Two-orbital bosons with pair exchange on the triangular lattice at filling 1

Each site of the infinite triangular lattice holds any number of bosons a and b, with n = n_a + n_b. A site has 6 neighbours.
H = −Σ_⟨ij⟩ K_ij + Σ u_i, with K_ij = a_i†a_j + b_i†b_j + h.c. and u = (9/2)n(n − 1) − (3/2)(a†² + b†²)(a² + b²).
Bound e, the lowest energy per site at mean density ⟨n⟩ = 1.

Bounds and percentage ranges are rounded outwards (lower ends down, upper ends up). Gaps and other percentages come from the printed numbers.

Anderson's bound writes H as a sum of overlapping cluster Hamiltonians h, each at least its lowest level. A chemical potential handles the density: replacing u by v = u + n shifts e by 1. Each h conserves N = Σ n, so small N can be diagonalized (levels at or near the minimum are rounded down, to certified floors). For the tail of large N, h is bounded by a sum of one-site floors, since ±K_ij ≤ n_i + n_j, and (a†² + b†²)(a² + b²) ≤ n² gives u ≥ −(9/2)n + 3n².
A bond has h = −K₁₂ + (1/6)(v₁ + v₂). On |b, b⟩, |a, b⟩, |a, a⟩, |b², 0⟩, |ab, 0⟩, |a², 0⟩ (symmetrized) it is [1/3, 0, 0, −2, 0, 0; 0, 1/3, 0, 0, −2, 0; 0, 0, 1/3, 0, 0, −2; −2, 0, 0, 4/3, 0, −1/2; 0, −2, 0, 0, 11/6, 0; 0, 0, −2, −1/2, 0, 4/3]. For N = 0…4 the lowest levels are 0, −0.833, −1.4323, −1.403, −1.124. For whole n the floor is 0.5n² − (19/12)n ≥ 0.92n − 3.01 on each end, so h ≥ 0.92N − 6.02, which is at least −1.42 from N = 5 on. So e ≥ −1 + 3 × (−1.4323) ≥ −5.297.

Trial states bound e from above. The best Gutzwiller product of one-site states that was found has probabilities P(0), P(1), … ≈ 0.270, 0.492, 0.207, 0.029, 0.002, <0.001, … with a condensate amplitude of 0.95. From its unrounded amplitudes, on-site energy 1.5213 and hopping −5.4471 give e ≤ −3.925. Products of clusters of 2 sites, holding 1/6 of the bonds, give −3.935.

In the table, a cluster's bonds first have equal weights within a class, each with its share of its ends. Then each u, n and bond gets its own weight. The chemical potential is optimized for every entry. Sectors up to the listed N are certified one by one, on symmetric states, which hold the lowest level by Perron–Frobenius. Gaps from the reweighted bounds to −3.935 are relative to T = 5.45, the size of the hopping energy in the cluster product.
clusters | sites | N ≤ | states in the largest sector | e ≥ (equal) | e ≥ (reweighted) | gap | seconds
bonds | 2 | 18 | 670 | −5.297 | −5.297 | 25% | 0.2
pairs of adjacent bonds | 3 | 8 | 671 | −4.681 | −4.675 | 14% | 0.2
triangles | 3 | 8 | 242 | −4.658 | −4.658 | 13% | 0.08
two triangles on one bond | 4 | 10 | 5408 | −4.551 | −4.544 | 11% | 0.9

Once averaged over the lattice's symmetries, a state has the same ⟨n⟩, ⟨u⟩ and ⟨K⟩ throughout each class, and reweighting exploits that. The optimum of the equally weighted two triangles on one bond has these uncertified averages:
part | averages | its best share of the class's u or K
α: 2 sites of degree 2 | ⟨n⟩ = 1.00, ⟨u⟩ = 1.097 | 0.27
β: 2 sites of degree 3 | ⟨n⟩ = 1.00, ⟨u⟩ = 1.177 | 0.73
4 bonds α–β | ⟨K⟩ = 1.90 | 0.67
1 bond β–β | ⟨K⟩ = 1.89 | 0.33
After reweighting, ⟨u⟩ = 1.153 on sites and ⟨K⟩ = 1.90 on bonds. Leaving the weights of n, of u or of the bonds unoptimized gives −4.544, −4.551 or −4.549. With all weights free, also making equivalent sites agree on every P(n) up to n = 4 adds nothing visible. At the reweighted optimum (−4.544) the 4-site cluster has N = 4, and P(n) ≈ 0.249, 0.521, 0.212, 0.018, <0.001, … on a site of degree 3, against 0.270, 0.493, 0.207, 0.029, 0.001, <0.001, … in the cluster product. Thus −4.544 ≤ e ≤ −3.935, and the Gutzwiller bound is too high by 0.18% to 12% of T.

With the hopping scaled by s, using reweighted two triangles on one bond:
s | e ≥ | Gutzwiller e ≤
1/4 | −0.572 | −0.304
1/2 | −1.784 | −1.348
3/4 | −3.137 | −2.592
5/4 | −5.980 | −5.307
3/2 | −7.433 | −6.717
2 | −10.368 | −9.590
As e is concave in s, the true hopping energy at s = 1 is at least (−10.368 + 3.935)/1 = −6.433 and at most (−3.935 + 0.572)/0.75 = −4.484.